Positive operators on two qubits: is AB + BA ≥ 0?

X, Y, Z are Pauli matrices, and a string is a product of them. Show that A and B are nonnegative, and decide whether AB + BA ≥ 0, as it would be for numbers.
  (a) A = 10 − 4Z₁X₂ − 4Z₁Z₂ − 4Y₁Y₂; B = 7 − 4X₂ − 2Z₁X₂ − 3X₁Z₂
  (b) A = 6 − 2Z₁X₂ − 2Z₁Z₂ + 3Y₁Y₂; B = 8 − 2X₂ − 3Z₁X₂ − 4X₁Z₂
  (c) A = 7 + 3Z₁X₂ + 4Z₁Z₂ − 2Y₁Y₂; B = 8 − 4X₂ − 3Z₁X₂ − X₁Z₂
  (d) A = 6 − 3Z₁X₂ − 2Z₁Z₂ + 2Y₁Y₂; B = 6 + 3X₂ − 2Z₁X₂ − X₁Z₂

Bounds are rounded outwards (lower ones down, upper ones up).

(a) A sum Σ aP of mutually anticommuting strings squares to Σ a², so it is at least −√(Σ a²). Splitting the terms into such groups,
  −4Z₁X₂ − 4Z₁Z₂ ≥ −√(16 + 16) = −4√2
  −4Y₁Y₂ ≥ −4
and A ≥ 6 − 4√2 ≥ 0.34. Likewise
  −4X₂ − 3X₁Z₂ ≥ −√(16 + 9) = −5
  −2Z₁X₂ ≥ −2
and B ≥ 0. If A and B commuted, that would settle it. But AB − BA = 32iZ₁Y₂ + 16iY₂ + 24iY₁ − 32iY₁Z₂.

Anticommuting pairs drop out of the symmetric product: AB + BA = 156 + 32Z₁ − 32Y₁Y₂ − 72Z₁X₂ − 56Z₁Z₂ − 44X₁Z₂ − 80X₂. The question is whether M = AB + BA = 156 + 4H is nonnegative, where H = 8Z₁ − 8Y₁Y₂ − 18Z₁X₂ − 14Z₁Z₂ − 11X₁Z₂ − 20X₂.

Take the state (unnormalized, with Z = 1 on ↑):
  4|↑↑⟩ + 3|↑↓⟩ + |↓↑⟩ − 3|↓↓⟩ on sites 1 and 2, with ⟨Z₁⟩ = ⟨Z₁Z₂⟩ = 3/7, ⟨X₂⟩ = 18/35, ⟨X₁Z₂⟩ = 26/35, ⟨Y₁Y₂⟩ = ⟨Z₁X₂⟩ = 6/7
This gives ⟨H⟩ = 8·(3/7) − 8·(6/7) − 18·(6/7) − 14·(3/7) − 11·(26/35) − 20·(18/35) = −1516/35 ≤ −43.3142. Then ⟨M⟩ = 156 + 4·(−1516/35) = −604/35 ≤ −17.2571, so the inequality is false. M's least eigenvalue (uncertified) is about −17.648.

(b) Grouping the terms,
  −2Z₁X₂ − 2Z₁Z₂ ≥ −√(4 + 4) = −2√2
  3Y₁Y₂ ≥ −3
and A ≥ 3 − 2√2 ≥ 0.17. Likewise
  −2X₂ − 4X₁Z₂ ≥ −√(4 + 16) = −2√5
  −3Z₁X₂ ≥ −3
and B ≥ 5 − 2√5 ≥ 0.52. But AB − BA = 8iZ₁Y₂ + 12iY₂ + 16iY₁ + 12iY₁Z₂.

Now AB + BA = 108 + 8Z₁ + 64Y₁Y₂ − 92Z₁X₂ − 32Z₁Z₂ − 66X₁Z₂ − 24X₂. The question is whether M = AB + BA = 108 + 2H is nonnegative, where H = 4Z₁ + 32Y₁Y₂ − 46Z₁X₂ − 16Z₁Z₂ − 33X₁Z₂ − 12X₂.

Take the state:
  3|↑↑⟩ + 2|↑↓⟩ + |↓↓⟩ on sites 1 and 2, with ⟨Z₁⟩ = ⟨X₂⟩ = ⟨Z₁X₂⟩ = 6/7, ⟨X₁Z₂⟩ = −2/7, ⟨Y₁Y₂⟩ = −3/7, ⟨Z₁Z₂⟩ = 3/7
This gives ⟨H⟩ = 4·(6/7) + 32·(−3/7) − 46·(6/7) − 16·(3/7) − 33·(−2/7) − 12·(6/7) = −402/7 ≤ −57.4285. Then ⟨M⟩ = 108 + 2·(−402/7) = −48/7 ≤ −6.8571, so the inequality is false. M's least eigenvalue is about −7.514.

(c) Grouping the terms,
  3Z₁X₂ + 4Z₁Z₂ ≥ −√(9 + 16) = −5
  −2Y₁Y₂ ≥ −2
and A ≥ 0. Likewise
  −4X₂ − X₁Z₂ ≥ −√(16 + 1) = −√17
  −3Z₁X₂ ≥ −3
and B ≥ 5 − √17 ≥ 0.87. But AB − BA = −32iZ₁Y₂ − 24iY₂ − 8iY₁ − 16iY₁Z₂.

Now AB + BA = 94 − 24Z₁ − 38Y₁Y₂ + 10Z₁X₂ + 64Z₁Z₂ − 2X₁Z₂ − 56X₂. The question is whether M = AB + BA = 94 + 2H is nonnegative, where H = −12Z₁ − 19Y₁Y₂ + 5Z₁X₂ + 32Z₁Z₂ − X₁Z₂ − 28X₂.

Take the state:
  2|↑↑⟩ + 7|↑↓⟩ + 4|↓↑⟩ + |↓↓⟩ on sites 1 and 2, with ⟨Z₁⟩ = ⟨X₂⟩ = 18/35, ⟨X₁Z₂⟩ = 1/35, ⟨Y₁Y₂⟩ = 26/35, ⟨Z₁X₂⟩ = 2/7, ⟨Z₁Z₂⟩ = −6/7
This gives ⟨H⟩ = −12·(18/35) − 19·(26/35) + 5·(2/7) + 32·(−6/7) − 1/35 − 28·(18/35) = −425/7 ≤ −60.7142. Then ⟨M⟩ = 94 + 2·(−425/7) = −192/7 ≤ −27.4285, so the inequality is false. M's least eigenvalue is about −27.571.

(d) Grouping the terms,
  −3Z₁X₂ − 2Z₁Z₂ ≥ −√(9 + 4) = −√13
  2Y₁Y₂ ≥ −2
and A ≥ 4 − √13 ≥ 0.39. Likewise
  3X₂ − X₁Z₂ ≥ −√(9 + 1) = −√10
  −2Z₁X₂ ≥ −2
and B ≥ 4 − √10 ≥ 0.83. But AB − BA = −12iZ₁Y₂ + 8iY₂ + 4iY₁ − 12iY₁Z₂.

Now AB + BA = 84 − 18Z₁ + 30Y₁Y₂ − 64Z₁X₂ − 24Z₁Z₂ − 20X₁Z₂ + 36X₂. The question is whether M = AB + BA = 84 + 2H is nonnegative, where H = −9Z₁ + 15Y₁Y₂ − 32Z₁X₂ − 12Z₁Z₂ − 10X₁Z₂ + 18X₂.

Take the state:
  3|↑↑⟩ + |↑↓⟩ − 5|↓↑⟩ + 7|↓↓⟩ on sites 1 and 2, with ⟨Z₁⟩ = ⟨X₂⟩ = −16/21, ⟨X₁Z₂⟩ = −11/21, ⟨Y₁Y₂⟩ = −13/21, ⟨Z₁X₂⟩ = 19/21, ⟨Z₁Z₂⟩ = 8/21
This gives ⟨H⟩ = −9·(−16/21) + 15·(−13/21) − 32·(19/21) − 12·(8/21) − 10·(−11/21) + 18·(−16/21) = −311/7 ≤ −44.4285. Then ⟨M⟩ = 84 + 2·(−311/7) = −34/7 ≤ −4.8571, so the inequality is false. M's least eigenvalue is about −4.886.